A wire network of five cells at flux 1/10 per square

1 2 ·
3 4 5
3 4 4

Equal digits mark the unit squares of one cell, and thin wires follow the cells' outlines. With f = 1/10 flux quanta per square, bound the lowest eigenvalue λ of (−i d/ds − a)², where a is the vector potential along a wire and junctions are Kirchhoff. In a superconductor, λ sets the Little–Parks shift of Tc.

Bounds are rounded outwards (lower ones down, upper ones up). Percentages come from the printed bounds.

From the picture's lower left corner, the junctions are at A(1, 3), B(0, 2), C(1, 2), D(2, 2), E(3, 1), F(1, 0). A ring of length P whose flux is δ from an integer costs at least (2πδ/P)². Share out each wire's kinetic energy among rings:

cells enclosed | wires | P | flux | level | share | share×level ≥
2 | AC AD CD | 4 | 1/10 | π²/400 | 1/4 | 0.0061
5 | DE DE′ | 4 | 1/10 | π²/400 | 1/2 | 0.0123
1, 2 | AB AD BC CD | 6 | 1/5 | π²/225 | 1/4 | 0.0109
1, 3 | AB AC BF CF | 8 | 3/10 | 9π²/1600 | 1/2 | 0.0277
3, 4 | BC BF CD DE′ EF | 10 | 1/2 | π²/100 | 1/4 | 0.0246
1, 2, 4 | AB AD BC CF DE′ EF | 12 | 1/2 | π²/144 | 1/4 | 0.0171
2, 4, 5 | AC AD CF DE EF | 10 | 1/2 | π²/100 | 1/4 | 0.0246
3, 4, 5 | BC BF CD DE EF | 10 | 3/5 | 4π²/625 | 1/4 | 0.0157

No wire's shares may exceed 1 in all, and each wire collects share×level from every ring through it. The phase θ is for later.

wire | cells beside it | ℓ | θ = 2πf∫x dy | share used | cost per probability
AB | 1 | 2 | 0 | 1 | 0.0109 + 0.0277 + 0.0171 = 0.0557
AC | 1, 2 | 1 | −π/5 | 1 | 0.0061 + 0.0277 + 0.0246 = 0.0584
AD | 2 | 2 | −2π/5 | 1 | 0.0061 + 0.0109 + 0.0171 + 0.0246 = 0.0587
BC | 1, 3 | 1 | 0 | 1 | 0.0109 + 0.0246 + 0.0171 + 0.0157 = 0.0683
BF | 3 | 3 | 0 | 1 | 0.0277 + 0.0246 + 0.0157 = 0.0680
CD | 2, 4 | 1 | 0 | 1 | 0.0061 + 0.0109 + 0.0246 + 0.0157 = 0.0573
CF | 3, 4 | 2 | −2π/5 | 1 | 0.0277 + 0.0171 + 0.0246 = 0.0694
DE | 5 | 2 | −3π/5 | 1 | 0.0123 + 0.0246 + 0.0157 = 0.0526
DE′ | 4, 5 | 2 | −2π/5 | 1 | 0.0123 + 0.0246 + 0.0171 = 0.0540
EF | 4 | 3 | −3π/5 | 1 | 0.0246 + 0.0171 + 0.0246 + 0.0157 = 0.0820

The cheapest wire bounds the whole, so λ ≥ 0.0526, set by DE. From above, London's trial state has constant modulus. If its phase winds (0, 0, 0, 0, 0) times around the cells, its loop currents 2πj obey Kirchhoff's equations, with lengths as resistances and winding − flux as the source:

4j₁ − j₂ − j₃ = −1/10
−j₁ + 4j₂ − j₄ = −1/10
−j₁ + 6j₃ − 2j₄ = −1/5
−j₂ − 2j₃ + 8j₄ − 2j₅ = −3/10
−2j₄ + 4j₅ = −1/10

Thus j ≈ (−0.0569, −0.0587, −0.0688, −0.0781, −0.0640), and Σj×(right side) ≈ 0.05515. Times 4π², over the total length 19, this gives λ ≤ 0.1146. The windings (0, 0, 0, 1, 0) give the next-lowest value, 0.1372.

Solving on each wire gives an exact count. The levels below k² number Σ⌊kℓ/π⌋ plus the negative pivots of the Hermitian matrix with diagonal Σ cot kℓ and off-diagonals −Σexp(iθ)/sin kℓ.

Here every kℓ is below π, so only the pivots count.

k | pivots, A to F | count
0.3103 | 5.92, 4.76, 5.44, 3.31, 0.307, 0.0056 | 0
0.3104 | 5.91, 4.76, 5.44, 3.30, 0.304, −0.0065 | 1

The count gives 0.096286 ≤ λ ≤ 0.096349. The rings reach 55% of that upper bound, and London's exceeds it by 19%.

The three methods at this and other fields:

flux f | rings' bound, best shares | λ | London's bound | windings
1/16 | 0.0256 | 0.0433 to 0.0434 | 0.0448 | (0, 0, 0, 0, 0)
1/10 | 0.0551 | 0.096286 to 0.096349 | 0.115 | (0, 0, 0, 0, 0)
1/8 | 0.0579 | 0.107 to 0.108 | 0.121 | (0, 0, 0, 1, 0)
3/16 | 0.0790 | 0.129 to 0.130 | 0.142 | (0, 0, 0, 1, 0)
1/4 | 0.0788 | 0.155 to 0.156 | 0.195 | (0, 0, 1, 1, 0)
3/8 | 0.0752 | 0.172 to 0.173 | 0.320 | (0, 1, 1, 1, 0)
1/2 | 0.121 | 0.162 to 0.163 | 0.354 | (0, 1, 1, 1, 1)